Two-photon Rabi model with a Kerr term: can a converged truncation be trusted?

A doublet (σz = ±1, σ₊ = σ₋† = |↑⟩⟨↓|) couples to an untruncated oscillator a. In units of a's quantum,
H = a†a + 2.5σz + 0.0001a†²a² + 0.45(a² + a†²)(σ₊ + σ₋).
Among the states that H connects to |0,↓⟩ (no quanta), the lowest level seems to settle when a few are kept. Is that plateau the sector's ground energy?

Bounds are rounded outwards (lower ones down, upper ones up). Gaps and percentages come from the printed numbers, and the percentage for the plateau is rounded up.

a²σ₊ annihilates |0,↓⟩, and a†²σ₊ and a†²σ₋ alternately generate |0,↓⟩, |2,↑⟩, |4,↓⟩, |6,↑⟩, |8,↓⟩, …. In this chain d(n) = ⟨n|H|n⟩ and β(n) = ⟨n−1|H|n⟩², counting sites from 0.
|4j,↓⟩: d(2j) = 4j − 2.5 + 0.0001(4j)(4j−1) = 0.0016j² + 3.9996j − 2.5, β(2j) = 0.2025(4j)(4j−1).
|4j+2,↑⟩: d(2j+1) = (4j+2) + 2.5 + 0.0001(4j+2)(4j+1) = 0.0016j² + 4.0012j + 4.5002, β(2j+1) = 0.2025(4j+2)(4j+1).
Thus d = −2.5, 4.5002, 1.5012, 8.503, 5.5056, 12.509, 9.5132, 16.5182, … and β = 0, 0.405, 2.43, 6.075, 11.34, 18.225, 26.73, 36.855, ….

Cut after sites 1, 2, 3, 4, 6 and 8, the chain gives the upper bounds −2.5573850, −2.5626460, −2.5635534, −2.5637121, −2.5637533 and −2.5637555.

Further along, a flat wave of alternating sign has about this energy:
n | (d(n) + d(n+1))/2 | β(n+1) | β(n+2) | mean d minus both √β
2 | 5.0021 | 6.075 | 11.34 | −0.830
4 | 9.0073 | 18.225 | 26.73 | −0.432
10 | 21.0421 | 93.555 | 111.78 | 0.797
20 | 41.1641 | 348.705 | 383.13 | 2.92
40 | 81.6481 | 1345.005 | 1411.83 | 7.40
100 | 205.0201 | 8221.905 | 8385.93 | 22.8
200 | 417.0401 | 32643.405 | 32969.43 | 54.8
400 | 865.0801 | 130086.405 | 130736.43 | 143

For any weight q > 0, a link can lower the energy by at most qψ(n)² + (β/q)ψ(n−1)², by a completed square. So H ≥ diag R, with R(n) = d(n) − q(n) − β(n+1)/q(n+1) and q(0) = 0. The weights q(2j) = 0.625(4j) and q(2j+1) = 0.625(4j+2) give
R(2j) = 0.0016j² + 3.9996j − 2.5 − 0.625(4j) − 0.324(4j+1) = 0.0016j² + 0.2036j − 2.824,
R(2j+1) = 0.0016j² + 4.0012j + 4.5002 − 0.625(4j+2) − 0.324(4j+3) = 0.0016j² + 0.2052j + 2.2782.
So the lowest energy is E ≥ R(0) = −2.824.

Now keep up to 9 sites exact. Beyond site 8, R(n) ≥ R(10) = −1.766 ≥ x = −2.56377, so there the pivots of H − x, eliminated inwards by p(n) = d(n) − x − β(n+1)/p(n+1), are at least q(n). From q(9) = 11.25, rounding down:
p(8): 16.08777 − 61.965/11.25 → 10.57977
p(7): 19.08197 − 48.6/10.57977 → 14.48829
p(6): 12.07697 − 36.855/14.48829 → 9.53319
p(5): 15.07277 − 26.73/9.53319 → 12.26888
p(4): 8.06937 − 18.225/12.26888 → 6.5839
p(3): 11.06677 − 11.34/6.5839 → 9.34438
p(2): 4.06497 − 6.075/9.34438 → 3.41484
p(1): 7.06397 − 2.43/3.41484 → 6.35237
p(0): 0.06377 − 0.405/6.35237 → 0.00001
All are positive, so E ≥ −2.56377. Each row below is a separate certificate, whose pivots keep more digits than the worked ones. With S = d(0) − E ≈ 0.0638:
last site kept | lower (pivots) | upper (chain cut there) | gap/S | time
1 | −2.619 (tail) | −2.557 | 0.97 | 4 ms
2 | −2.5667 | −2.5626 | 0.064 | 4 ms
3 | −2.56385 | −2.56355 | 0.0047 | 4 ms
5 | −2.563760 | −2.563746 | 2.2e-4 | 5 ms
6 | −2.5637588 | −2.5637533 | 8.6e-5 | 4 ms
8 | −2.56375590 | −2.56375556 | 5.3e-6 | 5 ms
(tail): set by the least R further out.

So the plateau is the lowest level, to within 0.0007% of S. The last trial state peaks on site 0, |0,↓⟩, with ⟨a†a⟩ ≈ 0.0293 and ⟨σz⟩ ≈ −0.980 (uncertified). The first bound is short by 408% of S.